The vorticity at which a superconducting disc nucleates in a uniform field

The linearized Ginzburg–Landau operator H = (−i∇ − A)² acts on the continuum disc r < 1, with ∂ψ/∂r = −½ψ at r = 1. The field is B = 6, so A_φ = 3r. Which angular factor e^(imφ) has the lowest level E, and what is E?

Bounds are rounded outwards (lower ones down, upper ones up). Gaps come from the printed numbers.

The enclosed flux is Φ = 3r² quanta, and sector m has the potential (m − Φ)²/r². Since 0 ≤ Φ ≤ 3, any m < 0 or m > 3 has a higher potential everywhere than the nearer of those two, and can't be lowest. Put x = r² and write the radial function as r^|m| f(x). For f > 0 obeying the boundary conditions, a sector's lowest level lies within the range of Hf/f (Barta). When its numerator and denominator are expanded in x^j(1 − x)^(n − j), with n the larger degree, Hf/f is a weighted mean of the ratios of their coefficients. Numerical solutions suggest separating the sectors at 4.3.

m = 1: Hf = −4x f″ − 8f′ − (6 − 9x)f, with f′(1) = −(3/4)f(1).
  f = 22 − 26x + 17x² − 6x³ + x⁴, f′ = −26 + 34x − 18x² + 4x³,
  Hf/f = (76 − 54x − 48x² + 109x³ − 60x⁴ + 9x⁵)/(22 − 26x + 17x² − 6x³ + x⁴).
The ratios are 76/22 ≈ 3.45, 326/84 ≈ 3.88, 496/133 ≈ 3.73, 401/109 ≈ 3.68, 178/46 ≈ 3.87, 32/8 ≈ 4.00, all below 4.3.

m = 0: Hf = −4x f″ − 4f′ + 9x f, with f′(1) = −(1/4)f(1).
  f = 34 − 37x + 26x² − 9x³ + 2x⁴, f′ = −37 + 52x − 27x² + 8x³,
  Hf/f = (148 − 110x − 9x² + 106x³ − 81x⁴ + 18x⁵)/(34 − 37x + 26x² − 9x³ + 2x⁴).
The ratios are 148/34 ≈ 4.35, 630/133 ≈ 4.74, 1031/218 ≈ 4.73, 899/187 ≈ 4.81, 404/84 ≈ 4.81, 72/16 ≈ 4.50, all above 4.3.

m = 2: Hf = −4x f″ − 12f′ − (12 − 9x)f, with f′(1) = −(5/4)f(1).
  f = 30 − 41x + 28x² − 11x³ + 2x⁴, f′ = −41 + 56x − 33x² + 8x³,
  Hf/f = (132 − 134x − 45x² + 192x³ − 123x⁴ + 18x⁵)/(30 − 41x + 28x² − 11x³ + 2x⁴).
The ratios are 132/30 ≈ 4.40, 526/109 ≈ 4.83, 739/164 ≈ 4.51, 573/127 ≈ 4.51, 250/50 ≈ 5.00, 40/8 ≈ 5.00, all above 4.3.

m = 3: Hf = −4x f″ − 16f′ − (18 − 9x)f, with f′(1) = −(7/4)f(1).
  f = 20 − 29x + 17x² − 4x³, f′ = −29 + 34x − 12x²,
  Hf/f = (104 + 22x − 279x² + 225x³ − 36x⁴)/(20 − 29x + 17x² − 4x³).
The ratios are 104/20 ≈ 5.20, 438/51 ≈ 8.59, 411/50 ≈ 8.22, 149/23 ≈ 6.48, 36/4 ≈ 9.00, all above 4.3.

So the ground state has m = 1. Polynomials fitted to flatten Hf/f about the numerical energies, checked exactly, for it and for m = 0, which lies about 0.832 higher:
degree | E ≥ | E ≤ | m = 0 level ≥ | ≤ | E's gap/splitting | seconds
3 | 3.46 | 4.01 | 4.33 | 4.80 | 0.66 | 0.01
4 | 3.744 | 3.805 | 4.583 | 4.625 | 0.073 | 0.02
6 | 3.77561 | 3.77599 | 4.60753 | 4.60782 | 4.6e-4 | 0.02
8 | 3.7758018 | 3.7758031 | 4.60768491 | 4.60768584 | 1.6e-6 | 0.03

The candidate sectors' lowest levels are about 4.608 (m = 0), 3.776 (m = 1), 4.743 (m = 2) and 7.790 (m = 3). The commutator bound H ≥ B would claim 6, which is false here: it omits a boundary term.

The lowest sector as B is scaled:
factor | m | lower | upper
0.3 | 0 | 1.2551 | 1.2552
0.55 | 0 | 2.1016 | 2.1017
0.85 | 1 | 3.3061 | 3.3062
1 | 1 | 3.7758 | 3.7759
1.1 | 1 | 4.1898 | 4.1899